Bounding an observable with 2-RDM conditions: 10 electrons in 7 orbitals of the molecule CCON=O with its O3–N bond stretched to 2.40 Å

The molecule C₂H₅NO₂ (SMILES CCON=O, with its heavy atoms numbered from the left), with its O3–N bond stretched from 1.33 to 2.40 Å. Its heavy atoms lie in the xy plane. Bond lengths in Å: C2–O3 1.43; N–O5 1.20. We keep 10 electrons in 7 atom-centred combinations of RHF/6-31G orbitals, and freeze the other 30. They are 1 = sp(C2→O3), 2 = sp(O3→C2), 3 = s(O3), 4 = p(O3→N), 5 = p(N→O3), 6 = p(O5), 7 = pz(O3).

H = Σ h_pq E_pq + ½ Σ (pq|rs)(E_pq E_rs − δ_qr E_ps), where E_pq = a_p†a_q + b_p†b_q, and a and b annihilate up and down electrons. Our bounds are for this finite model, defined by these rounded integrals, with h_pq = h_qp, (pq|rs) = (qp|rs) = (rs|pq) and all others zero. Repulsion integrals under 4 were replaced by their mean field. All energies are in millihartree.
h11 = −3386, h22 = −5642, h33 = −5572, h44 = −5129, h55 = −3000, h66 = −2867, h77 = −5141, h12 = −443, h13 = −259, h14 = 3, h15 = −8, h16 = −1, h23 = −329, h24 = −4, h25 = 5, h26 = −4, h34 = −98, h35 = −14, h45 = 7, h46 = −42, h56 = −156
(11|11) = 751, (11|22) = 509, (11|33) = 359, (11|44) = 397, (11|55) = 186, (11|66) = 153, (11|77) = 403, (22|22) = 1025, (22|33) = 716, (22|44) = 759, (22|55) = 233, (22|66) = 169, (22|77) = 769, (33|33) = 868, (33|44) = 725, (33|55) = 240, (33|66) = 165, (33|77) = 735, (44|44) = 759, (44|55) = 259, (44|66) = 178, (44|77) = 687, (55|55) = 716, (55|66) = 369, (55|77) = 234, (66|66) = 827, (66|77) = 168, (77|77) = 770
(12|12) = 14, (13|13) = 10, (14|14) = 5, (17|17) = 6, (23|23) = 63, (24|24) = 70, (27|27) = 72, (34|34) = 122, (37|37) = 126, (45|45) = 4, (47|47) = 38
(11|12) = 26, (11|13) = −48, (11|14) = −14, (11|15) = −8, (11|23) = 46, (11|24) = −8, (11|34) = −13, (22|12) = 9, (22|13) = 8, (22|23) = 82, (22|34) = −4, (22|45) = −15, (22|46) = 10, (33|12) = −19, (33|13) = 42, (33|14) = 6, (33|23) = −49, (33|24) = −23, (33|34) = −12, (33|36) = 4, (33|45) = −13, (33|46) = 9, (44|12) = −4, (44|13) = 22, (44|14) = 6, (44|23) = 30, (44|34) = 20, (44|45) = −11, (44|46) = 9, (55|13) = 6, (55|14) = 9, (55|23) = −4, (55|24) = 10, (55|34) = 33, (55|35) = −9, (55|45) = −13, (66|14) = 6, (66|24) = 7, (66|34) = 16, (66|35) = −4, (66|56) = −7, (77|13) = 21, (77|23) = 33, (77|24) = −6, (77|45) = −11, (77|46) = 8
(12|23) = 10, (13|23) = −14, (14|24) = 5, (14|34) = 11, (17|27) = 6, (17|37) = 12, (23|34) = −13, (24|34) = 48, (27|37) = 51, (27|47) = 4, (34|35) = −4, (34|45) = 4, (37|47) = 7

We want two-sided bounds on A = E52, the bond order between sp(O3→C2) and p(N→O3), in the lowest singlet. Which conditions matter for it? The variational 2-RDM (two-electron reduced density matrix) lower bound, or bootstrap, is a semidefinite program. Its unknowns are the one- and two-body moments (expectation values), and it minimizes ⟨H⟩ under conditions that the true state meets. The moments that it finds, the minimizer, need not be those of any state. They can be taken real, and averaged over spin rotations and the changes of orbitals' signs that leave H unchanged. We start with the sum rules ⟨N⟩ = 10, ⟨E_pq N⟩ = 10⟨E_pq⟩ and ⟨S²⟩ = 0, and with ⟨O†O⟩ ≥ 0 for every O that removes two electrons (the P condition), adds two (Q) or moves one (G). To bound A, we minimize ⟨A⟩ or ⟨−A⟩ instead, with the ceiling ⟨H⟩ ≤ −26770.02, which is just above the energy of the trial state. At each step we try further conditions, going on to larger ones, up to a limit, if none gains much. We shortlist them by their results, and from that list keep the cheapest that narrows the range at least nine tenths as much as the best. Tables also give the gain in the energy bound.

For orbital 1, say, α1 = a1†a1, β1 = b1†b1, α1′ = 1 − α1, n1 = E11, m1 = 2 − n1, q1 = n1 − 1, S1 is its spin, and z1 and s1 project on zero and single occupation. A configuration lists the number of electrons in each orbital. We compare with a trial state, here the lowest singlet eigenvector, at −26770.029. Its main configurations, with their weights rounded down, are 1121122 37.7%, 0221122 25.4%, 1121212 10.6%, 0221212 6.8%, 2021122 5.8%, 1122022 2.3%. Numbers are computed in floating point unless they are called proved. Proved bounds are rounded outwards. Unproved energies and gains can be off by 1 in their last digit, as we round them so that they add up. Working uses the printed numbers, an expectation value given without working uses the unrounded moments, and a 0 may be a small number rounded.

The trial state has ⟨A⟩ = 0.0220. Adding λA to H, made Hermitian, would change its energy by λ⟨A⟩ − ½χλ² to second order, with χ = 0.68 per hartree. So actual states with a small extra energy g can shift ⟨A⟩ by about √(2χg). P, Q and G bound the energy by −26773.043, which is g = 3.023 below the ceiling, and that suggests a range of ±0.0641. Diagonalizing H + λA for all λ shows that actual singlet states within that g shift it by −0.0639 and +0.0644 at most.

Step 1. The range is −0.0433 to 0.0863, a width of 0.1296. We always look at the end that is further from the trial state's value. Here that is the lower end, the minimizer of ⟨A⟩. We show a few of the moments, rounded, in units of 10⁻⁴. We mostly pick ones that differ a lot from the trial state's, or that A or a test below depends on.
moment | meaning | trial state | minimizer
z7 | pz(O3) empty | 2 | 9
S1·S4 | spin correlation of sp(C2→O3) and p(O3→N) | −275 | −382
S1·S5 | spin correlation of sp(C2→O3) and p(N→O3) | 172 | 280
S5·S7 | spin correlation of p(N→O3) and pz(O3) | 0 | −21
E52 | an electron from sp(O3→C2) to p(N→O3) | 220 | −433
E53 | an electron from s(O3) to p(N→O3) | −99 | 111
E51q2 | an electron from sp(C2→O3) to p(N→O3), times excess electrons in sp(O3→C2) | −152 | 150
Against the trial state, the minimizer changes the terms of H that move no electrons by −5.42. Among the others, it saves most on moving an electron from s(O3) to p(N→O3) (−1.40), then an electron from sp(O3→C2) to p(O3→N) (−0.84), then a pair from pz(O3) to sp(O3→C2) (−0.66).

In the first two steps we search separately for broken equations ⟨[H, E_pq]⟩ = 0, and may reserve a numbered test for one of them, even if other kinds of test promise more. To find the other numbered tests, we scan thousands of simple inequalities at the minimizer, and pick a few that it breaks, favouring short ones with a large estimated gain.

(1) An eigenstate's energy doesn't change to first order when sp(C2→O3) is rotated into p(N→O3), so ⟨[H, E51]⟩ = 0. We write out the commutator's largest terms, with the moments as plain numbers, and add the others last.
⟨[H, E51]⟩ = ⟨442 E52 − 19 E54 + 530 E51n5 − 163 E16 + 5 E21 + 8 s1 + 18 E51E24 + …⟩ = 442(−0.0433) − 19(0.4765) + 530(−0.0132) − 163(0.0353) + 5(0.9298) + 8(0.5538) + 18(−0.2377) + (−7.57) ≈ −43.71, which is impossible.

(2) X = α5 + β7′ − α6′ − α7′ takes integer values, so X(X − 1) ≥ 0.
⟨½X(X − 1)⟩ = ⟨α6′ + α7′ − α5α6′ − α5α7′ + α5β7′ + α6′α7′ − α6′β7′ − α7′β7′⟩ = 1175 + 22 − 1172 − 21 + 7 + 0 − 5 − 9 = −3, which is impossible. The trial state gives 0.3.

Erdahl's T2 condition is ⟨O†O + OO†⟩ ≥ 0 for any sum O of products of a creator followed by two annihilators. The three-body terms cancel. Braces limit O to some orbitals. Three sets in braces give the orbitals for each of O's three factors. Doublet or quartet limits O to that spin. We can ask that a few orbitals have a positive reduced density matrix, with only the electron numbers and spins that the other orbitals can complete. Its higher moments are new unknowns, shared with any other condition on those orbitals. A triangle inequality says that the probabilities of an occupation pattern on three spin orbitals and of its opposite have a nonnegative sum. The Brillouin conditions are ⟨[H, E_pq]⟩ = 0, which holds in any eigenstate.
A condition's cost is its number of Lagrange multipliers: one for an equation or inequality, and r(r + 1)/2 for each spin block with r rows, which makes 3724 for P, Q and G.
To search for good orbitals for a type of condition, we estimate the gains of many choices for the end that we look at, solve with up to three of the most promising, and list the best for that end. Other candidates may just take the orbitals of a numbered test. In all we solve with 13 conditions, and list 9.
condition | cost | energy gain | least ⟨A⟩ | greatest ⟨A⟩ | width
(1) alone | 1 | 0.000 | −0.0125 | 0.0568 | 0.0693
Brillouin conditions | 21 | 0.000 | 0.0031 | 0.0393 | 0.0362
density matrix of {5,6,7} | 91 | 0.093 | −0.0423 | 0.0853 | 0.1276
(2) for every choice of orbitals | 105 | 0.082 | −0.0430 | 0.0853 | 0.1283
density matrices of {1,2,4}, {1,2,5} and {5,6,7} | 273 | 1.090 | −0.0334 | 0.0737 | 0.1071
quartet T2 on {1,2,4,5} | 300 | 0.587 | −0.0364 | 0.0798 | 0.1162
T2 on {1,2,4,5}†{4}{1,2,4,5} | 484 | 0.532 | −0.0367 | 0.0810 | 0.1177
density matrix of {1,2,4,5} | 507 | 1.771 | −0.0196 | 0.0632 | 0.0828
all triangle inequalities | 728 | 0.006 | −0.0432 | 0.0862 | 0.1294
The Brillouin conditions close 0% of the energy gap, but 72% of the range. We keep the Brillouin conditions.

Step 2. We look at the lower end, the minimizer of ⟨A⟩.
moment | meaning | trial state | minimizer
S2·S4 | spin correlation of sp(O3→C2) and p(O3→N) | 253 | 361
S2·S5 | spin correlation of sp(O3→C2) and p(N→O3) | −232 | −340
S5·S7 | spin correlation of p(N→O3) and pz(O3) | 0 | −27
E13 | an electron from s(O3) to sp(C2→O3) | 25 | 47
E52 | an electron from sp(O3→C2) to p(N→O3) | 220 | 31

(3) W = 2 S5·S7 + S6·S7 vanishes unless pz(O3) has an unpaired electron. If only orbital 5 has one too, W ≥ −3/2, and if only 6 has, W ≥ −¾. If both have, W is ¾ in the quartet and −¾ ± ½√3 in the doublets. So, rounding down, W ≥ −(13/8) s7.
⟨(13/8) s7 + 2 S5·S7 + S6·S7⟩ = (13/8)(32) + 2(−27) + (−7) = −9, which is impossible. The trial state gives 0.

We solve with 11 conditions, and list 6.
condition | cost | energy gain | least ⟨A⟩ | greatest ⟨A⟩ | width
density matrix of {5,6,7} | 91 | 0.093 | 0.0035 | 0.0391 | 0.0356
(3) for every choice of orbitals | 210 | 0.026 | 0.0032 | 0.0392 | 0.0360
quartet T2 on {1,2,3,4} | 300 | 0.594 | 0.0049 | 0.0379 | 0.0330
density matrices of {1,2,4}, {3,5,7}, {4,5,7} and {5,6,7} | 364 | 1.091 | 0.0061 | 0.0366 | 0.0305
T2 on {1,2,4} | 423 | 0.586 | 0.0043 | 0.0381 | 0.0338
T2 on {1,2,4,5,6}†{1,2}{1,2,4} | 940 | 0.935 | 0.0053 | 0.0371 | 0.0318
We keep the density matrices of {1,2,4}, {3,5,7}, {4,5,7} and {5,6,7}.

Step 3. We look at the lower end, the minimizer of ⟨A⟩.
moment | meaning | trial state | minimizer
s4 | p(O3→N) singly occupied | 8849 | 8989
S2·S5 | spin correlation of sp(O3→C2) and p(N→O3) | −232 | −285
E13 | an electron from s(O3) to sp(C2→O3) | 25 | 43
E23 | an electron from s(O3) to sp(O3→C2) | 116 | 136
E52 | an electron from sp(O3→C2) to p(N→O3) | 220 | 61

T1 is like T2, but for products of three annihilators. T2′ extends T2 by letting each of its two squares add its own single annihilators, on any of the same orbitals, to O.
We solve with 13 conditions, and list 6.
condition | cost | energy gain | least ⟨A⟩ | greatest ⟨A⟩ | width
T2′ on {4,5}†{1,2}{1,2,4} | 321 | 0.033 | 0.0062 | 0.0366 | 0.0304
T2 on {4,5,6}†{1,2,4}{1,2,4} | 423 | 0.138 | 0.0065 | 0.0364 | 0.0299
quartet T2 on {1,2,4}†{1,3,4,5,6}{2,3,4,5,6} | 1035 | 0.552 | 0.0093 | 0.0346 | 0.0253
quartet T2 on {1,2,4,5,6} | 1275 | 0.389 | 0.0084 | 0.0348 | 0.0264
T1 on {1,2,5}{1,2,5,6}{2,3,4,5,6} | 1411 | 0.239 | 0.0075 | 0.0357 | 0.0282
T1 on {1,2,3,4,5,6} | 2695 | 0.496 | 0.0088 | 0.0345 | 0.0257
We keep quartet T2 on {1,2,4}†{1,3,4,5,6}{2,3,4,5,6}.

Step 4. We look at the lower end, the minimizer of ⟨A⟩.
moment | meaning | trial state | minimizer
s4 | p(O3→N) singly occupied | 8849 | 8962
S5·S6 | spin correlation of p(N→O3) and p(O5) | −271 | −228
E13 | an electron from s(O3) to sp(C2→O3) | 25 | 40
E23 | an electron from s(O3) to sp(O3→C2) | 116 | 132
E52 | an electron from sp(O3→C2) to p(N→O3) | 220 | 93

We solve with 16 conditions, and list 9.
condition | cost | energy gain | least ⟨A⟩ | greatest ⟨A⟩ | width
density matrix of {1,2,3,4} | 507 | 0.471 | 0.0118 | 0.0317 | 0.0199
T1 on {1,2,4,5,6} | 875 | 0.061 | 0.0098 | 0.0341 | 0.0243
density matrices of {1,2,3,4} and {1,2,3,5} | 1014 | 0.521 | 0.0122 | 0.0314 | 0.0192
quartet T2 on {1,2,3,4,5} | 1275 | 0.090 | 0.0097 | 0.0337 | 0.0240
T1 on {4,5,6}{1,2,3,6}{1,2,4,5,6} | 1843 | 0.098 | 0.0100 | 0.0339 | 0.0239
T1 on {1,2,3,4,5,6} | 2695 | 0.191 | 0.0105 | 0.0334 | 0.0229
quartet T2 on {1,2,3,4,6}†{1,3,4,5,6}{2,3,4,5,6} | 2850 | 0.334 | 0.0117 | 0.0324 | 0.0207
quartet T2 on {1,2,3,4,6}†{1,3,4,5,6,7}{2,3,4,5,6,7} | 5565 | 0.334 | 0.0117 | 0.0324 | 0.0207
all of T1 | 6958 | 0.408 | 0.0118 | 0.0322 | 0.0204
We keep the density matrices of {1,2,3,4} and {1,2,3,5}.

Step 5. We look at the lower end, the minimizer of ⟨A⟩. The unit is now 10⁻⁵.
moment | meaning | trial state | minimizer
m7 | holes in pz(O3) | 41 | 284
S5·S7 | spin correlation of p(N→O3) and pz(O3) | 0 | −125
E23 | an electron from s(O3) to sp(O3→C2) | 1158 | 1252
E52 | an electron from sp(O3→C2) to p(N→O3) | 2203 | 1218
E57E76 | electrons from pz(O3) to p(N→O3) and from p(O5) to pz(O3) | 8 | −67

(4) This tests the amplitude for moving an electron from p(O5) to p(N→O3) with the T2 operators u = b7†a5a7, v = b7†a6a7 and w = b7†a4a7, writing (u,v) for ⟨u†v + vu†⟩.
(u,u) = ⟨α5α7β7′ + α5′α7′β7⟩ = ⟨α7′ − α5α7′ + α5β7′ − α7′β7′⟩ = 142 − 127 + 44 − 38 = 21
(v,v) = ⟨α6α7β7′ + α6′α7′β7⟩ = ⟨β7′ + α6′α7′ − α6′β7′ − α7′β7′⟩ = 142 + 4 − 25 − 38 = 83
(w,w) = ⟨α4α7β7′ + α4′α7′β7⟩ = ⟨α7′ − α4α7′ + α4β7′ − α7′β7′⟩ = 142 − 133 + 128 − 38 = 99
(u,v) = ⟨−a5†a6α7′ + a5†a6β7′⟩ = −8 + 49 = 41
(u,w) = ⟨−a5†a4α7′ + a5†a4β7′⟩ = −(−7) + 20 = 27
(v,w) = ⟨−a4†a6α7′ + a4†a6β7′⟩ = −4 + (−9) = −13
For O = 4u − 2v − w, (O,O) = 16(21) + 4(83) + 99 − 16(41) − 8(27) + 4(−13) = −157, which is impossible. The trial state gives 0.

We solve with 13 conditions, and list 8.
condition | cost | energy gain | least ⟨A⟩ | greatest ⟨A⟩ | width
(4) alone | 1 | 0.005 | 0.0122 | 0.0314 | 0.0192
(4) with any coefficients | 6 | 0.006 | 0.0122 | 0.0314 | 0.0192
density matrices of {1,2,6}, {1,2,7}, {1,3,6} and {1,3,7} | 364 | 0.002 | 0.0122 | 0.0314 | 0.0192
density matrix of {1,4,5,6} | 507 | 0.382 | 0.0142 | 0.0289 | 0.0147
T1 on {1,2,4,5,6} | 875 | 0.048 | 0.0126 | 0.0312 | 0.0186
T2 on {4,5,6,7} | 2380 | 0.012 | 0.0122 | 0.0314 | 0.0192
quartet T2 on {1,2,3,4,5,6} | 4095 | 0.384 | 0.0152 | 0.0288 | 0.0136
all of T1 | 6958 | 0.224 | 0.0138 | 0.0301 | 0.0163
We keep quartet T2 on {1,2,3,4,5,6}.

Step 6. We look at the lower end, the minimizer of ⟨A⟩. The unit is now 10⁻⁴.
moment | meaning | trial state | minimizer
m7 | holes in pz(O3) | 4 | 45
S5·S7 | spin correlation of p(N→O3) and pz(O3) | 0 | −23
E13 | an electron from s(O3) to sp(C2→O3) | 25 | 31
E52 | an electron from sp(O3→C2) to p(N→O3) | 220 | 152
E53 | an electron from s(O3) to p(N→O3) | −99 | −63

We solve with 9 conditions, and list 7.
condition | cost | energy gain | least ⟨A⟩ | greatest ⟨A⟩ | width
density matrix of {1,2,3,7} | 507 | 0.028 | 0.0154 | 0.0287 | 0.0133
doublet T1 on {4,5,6}{2,4,5,6}{1,2,3,5,6} | 1275 | 0.064 | 0.0156 | 0.0283 | 0.0127
T1 on {1,2,3,4,5,6} | 2695 | 0.077 | 0.0157 | 0.0283 | 0.0126
T2 on {1,2,3,4,5,6}†{4,5,6}{1,4,5,6} | 4761 | 0.091 | 0.0155 | 0.0282 | 0.0127
doublet T1 | 6328 | 0.114 | 0.0160 | 0.0280 | 0.0120
all of T1 | 6958 | 0.114 | 0.0160 | 0.0280 | 0.0120
T2 on {1,2,4,5,6} | 9150 | 0.138 | 0.0158 | 0.0277 | 0.0119
We keep doublet T1.

For comparison, we add whole conditions to P, Q and G in place of ours.
condition | cost | energy gap | width | width with the Brillouin conditions too
all of T1 | 6958 | 1.586 | 0.0937 | 0.0261
all of T2′ | 74781 | 0.072 | 0.0209 | 0.0054

For the conditions that we kept, the Lagrange multipliers write A and −A as constants plus terms with nonnegative expectation values (sum-of-squares certificates, too long to print). Rounding them and the trial state, checking in exact arithmetic and rounding the result outwards proves 0.0160 ≤ ⟨A⟩ ≤ 0.0280.